A sum of squares for a compass model in a field on an infinite chain of period three

Each site has a spin ½ with Pauli matrices X, Y, Z, and a string is a product of these. H is the sum of h over all shifts of the site numbers by multiples of 3. Enclose the ground-state energy per cell, e₀, for
  (a) h = −2Z₁Z₂ − 4X₂X₃ − 3Y₃Y₄ − X₁ − X₂ − X₃
  (b) h = −3Z₁Z₂ + 3Y₂Y₃ − 2X₃X₄ − X₁ − 2X₂ − X₃
  (c) h = 3X₁X₂ + 3Y₂Y₃ + 3Z₃Z₄ − Y₁ − Y₂ − Y₃

Bounds are rounded outwards (lower ones down, upper ones up). Unless stated otherwise, percentages come from the rounded numbers as printed.

(a) Giving each term its own lowest eigenvalue, e₀ ≥ −12. The aim is to write the energy as a constant plus squares A†A, whose means cannot be negative. H is unchanged by shifts. Average the ground state over them, and write ≃ between operators that then have equal means. In A†A, two strings with real coefficients leave a cross term only if they commute, and a relative factor i reverses that. Take
  A₁ = 2 − 8Y₃Y₄ + 5X₃ − Z₄Z₅ − 2X₄ − 2iY₃Z₄ − 5iZ₃Y₄ + iZ₁Y₂X₃ + iY₃X₄Z₅
    A₁†A₁ = 129 − 72Y₃Y₄ − 60X₃ − 20Z₄Z₅ − 40X₄ − 16Z₁Y₂Z₃Y₄ ≃ 129 − 72Y₃Y₄ − 60X₃ − 20Z₁Z₂ − 40X₁ − 16Z₁Y₂Z₃Y₄
  A₂ = 10 − 3Z₁Z₂ − 8X₂X₃ − 2X₂ + 3iX₂Z₃Y₄
    A₂†A₂ = 186 − 60Z₁Z₂ − 160X₂X₃ − 40X₂ + 18Z₁Y₂Z₃Y₄ + 32X₃ − 48Y₃Y₄
Let W = A₁†A₁ + A₂†A₂, and compare it with the energy term by term:
operator | coefficient in W | in 40h
Z₁Z₂ | −20 − 60 = −80 | −80
X₂X₃ | −160 | −160
Y₃Y₄ | −72 − 48 = −120 | −120
X₁ | −40 | −40
X₂ | −40 | −40
X₃ | −60 + 32 = −28 | −40
Z₁Y₂Z₃Y₄ | −16 + 18 = 2 | 0
1 | 129 + 186 = 315 | 0
So 40h ≃ W − 315 − 12X₃ − 2Z₁Y₂Z₃Y₄. As ⟨W⟩ ≥ 0 and no string's mean exceeds 1 in size, e₀ ≥ (−315 − 12 − 2)/40 = −8.225.

For an upper bound, start from the uniform mixture with X₁ = X₂ = X₂X₃ = 1, repeated every three sites. With c = cos θ and s = sin θ, U = exp(iθG/2) has U†PU = cP + i·sPG if P anticommutes with G. Apply U, with all its repeats, in turn for
  G = Y₃Z₄, c₁ = 15/17, s₁ = −8/17
  G = Z₁Y₂, c₂ = 24/25, s₂ = 7/25
Only products of the fixed strings have nonzero means in the starting state, so ⟨Z₁Z₂⟩ = s₂ = 7/25, ⟨X₂X₃⟩ = ⟨X₁⟩ = c₁c₂ = 72/85, ⟨Y₃Y₄⟩ = −s₁c₂ = 192/425, ⟨X₂⟩ = c₂ = 24/25, ⟨X₃⟩ = c₁ = 15/17. This gives ⟨h⟩ = −2·(7/25) − 4·(72/85) − 3·(192/425) − 72/85 − 24/25 − 15/17 = −3397/425 ≤ −7.9929.

Hence −8.225 ≤ e₀ ≤ −7.9929, a gap of 2.9% of the trial energy's depth below the spectrum's mean (at 0). A ring of 12 sites gives −8.049 (uncertified). Of the unrounded lower bound's slack in that ring, in shares rounded to add up, the squares in turn hold 40%, 15%, and the leftover terms 45%.

(b) Term by term, e₀ ≥ −12. Average as before. Take
  A₁ = 6 − 3Z₁Z₂ + 3Y₂Y₃ − 4X₂ − 2iY₄Z₅ + 2iX₃Y₄Z₅
    A₁†A₁ = 78 − 36Z₁Z₂ + 36Y₂Y₃ − 48X₂ + 12Y₂Z₃Y₄Z₅ − 8X₃
  A₂ = 8Y₂Y₃ + 5X₃ + 10iY₂Z₃
    A₂†A₂ = 189 − 160X₃ + 100Y₂Y₃
  A₃ = 6 − 4X₃X₄ − 3Z₄Z₅ − 2X₄ − 2iY₂Z₃X₄
    A₃†A₃ = 69 − 48X₃X₄ − 36Z₄Z₅ − 24X₄ + 16X₃ + 16Y₂Y₃ − 12Y₂Z₃Y₄Z₅ ≃ 69 − 48X₃X₄ − 36Z₁Z₂ − 24X₁ + 16X₃ + 16Y₂Y₃ − 12Y₂Z₃Y₄Z₅
Let W = 5A₁†A₁ + A₂†A₂ + 5A₃†A₃:
operator | in W | in 120h
Z₁Z₂ | 5·(−36) + 5·(−36) = −360 | −360
Y₂Y₃ | 5·36 + 100 + 5·16 = 360 | 360
X₃X₄ | 5·(−48) = −240 | −240
X₁ | 5·(−24) = −120 | −120
X₂ | 5·(−48) = −240 | −240
X₃ | 5·(−8) − 160 + 5·16 = −120 | −120
Y₂Z₃Y₄Z₅ | 5·12 + 5·(−12) = 0 | 0
1 | 5·78 + 189 + 5·69 = 924 | 0
So 120h ≃ W − 924. As ⟨W⟩ ≥ 0, e₀ ≥ −77/10 = −7.7.

For an upper bound, take the state (unnormalized, with Z = 1 on ↑), repeated every three sites:
  3|↑↑↑⟩ + 2|↑↑↓⟩ + |↑↓↑⟩ + 2|↑↓↓⟩ + 2|↓↑↑⟩ + |↓↑↓⟩ + 2|↓↓↑⟩ + 3|↓↓↓⟩ on sites 1, 2 and 3, with ⟨X₁⟩ = ⟨X₃⟩ = 8/9, ⟨X₂⟩ = 7/9, ⟨Z₁Z₂⟩ = 4/9, ⟨Y₂Y₃⟩ = −4/9
A term's mean is the product of its parts' means in the blocks. This gives ⟨h⟩ = −3·(4/9) + 3·(−4/9) − 2·(8/9)·(8/9) − 8/9 − 2·(7/9) − 8/9 = −614/81 ≤ −7.5802.

Hence −7.7 ≤ e₀ ≤ −7.5802, a gap of 1.6% of the trial energy's depth below the spectrum's mean (at 0). A ring of 12 sites gives −7.602. The squares hold 38%, 22%, 40%.

(c) Term by term, e₀ ≥ −12. Average as before. Take
  A₁ = 6 + 10Z₃Z₄ + 4iZ₃X₄ + 3iX₁Z₂Y₃ + 6iZ₃Y₄X₅
    A₁†A₁ = 197 + 120Z₃Z₄ − 80Y₄ + 60X₁Z₂X₃Z₄ + 120X₄X₅ ≃ 197 + 120Z₃Z₄ − 80Y₁ + 60X₁Z₂X₃Z₄ + 120X₁X₂
  A₂ = 6 + 3X₁X₂ + 6Y₂Y₃ − 2Y₂ + 3iY₂X₃Z₄
    A₂†A₂ = 94 + 36X₁X₂ + 72Y₂Y₃ − 24Y₂ − 18X₁Z₂X₃Z₄ − 24Y₃ + 36Z₃Z₄
Let W = 3A₁†A₁ + 10A₂†A₂:
operator | in W | in 240h
X₁X₂ | 3·120 + 10·36 = 720 | 720
Y₂Y₃ | 10·72 = 720 | 720
Z₃Z₄ | 3·120 + 10·36 = 720 | 720
Y₁ | 3·(−80) = −240 | −240
Y₂ | 10·(−24) = −240 | −240
Y₃ | 10·(−24) = −240 | −240
X₁Z₂X₃Z₄ | 3·60 + 10·(−18) = 0 | 0
1 | 3·197 + 10·94 = 1531 | 0
So 240h ≃ W − 1531. Thus e₀ ≥ −1531/240 ≥ −6.3792.

For an upper bound, take these blocks side by side, repeated every six sites:
  4|↑↑⟩ + |↑↓⟩ + (−4 + i)|↓↑⟩ + |↓↓⟩ on sites 2 and 3, with ⟨X₂⟩ = −6/7, ⟨Y₂⟩ = 8/35, ⟨Y₃⟩ = −2/35, ⟨Z₃⟩ = 31/35, ⟨Y₂Y₃⟩ = −16/35
  2|↑↑⟩ + 5i|↓↑⟩ − 5|↓↓⟩ on sites 4 and 5, with ⟨Y₄⟩ = 10/27, ⟨Z₄⟩ = −23/27, ⟨Y₅⟩ = 25/27, ⟨X₄X₅⟩ = −10/27
  3i|↑↑⟩ + (−2 + 6i)|↑↓⟩ + 6|↓↑⟩ + (3 + i)|↓↓⟩ on sites 6 and 7, with ⟨Y₆⟩ = −4/5, ⟨X₇⟩ = 72/95, ⟨Y₇⟩ = 24/95, ⟨Z₆Z₇⟩ = −3/5
The terms of h and of its shift by 3 give e₀ ≤ [3·(72/95)·(−6/7) + 3·(−16/35) + 3·(31/35)·(−23/27) − 24/95 − 8/35 + 2/35 + 3·(−10/27) + 3·(25/27)·(−4/5) + 3·(−3/5) − 10/27 − 25/27 + 4/5]/2 ≤ −5.8187.

Hence −6.3792 ≤ e₀ ≤ −5.8187, a gap of 9.6% of the trial energy's depth below the spectrum's mean (at 0). A ring of 12 sites gives −6.123. The squares hold 43%, 57%.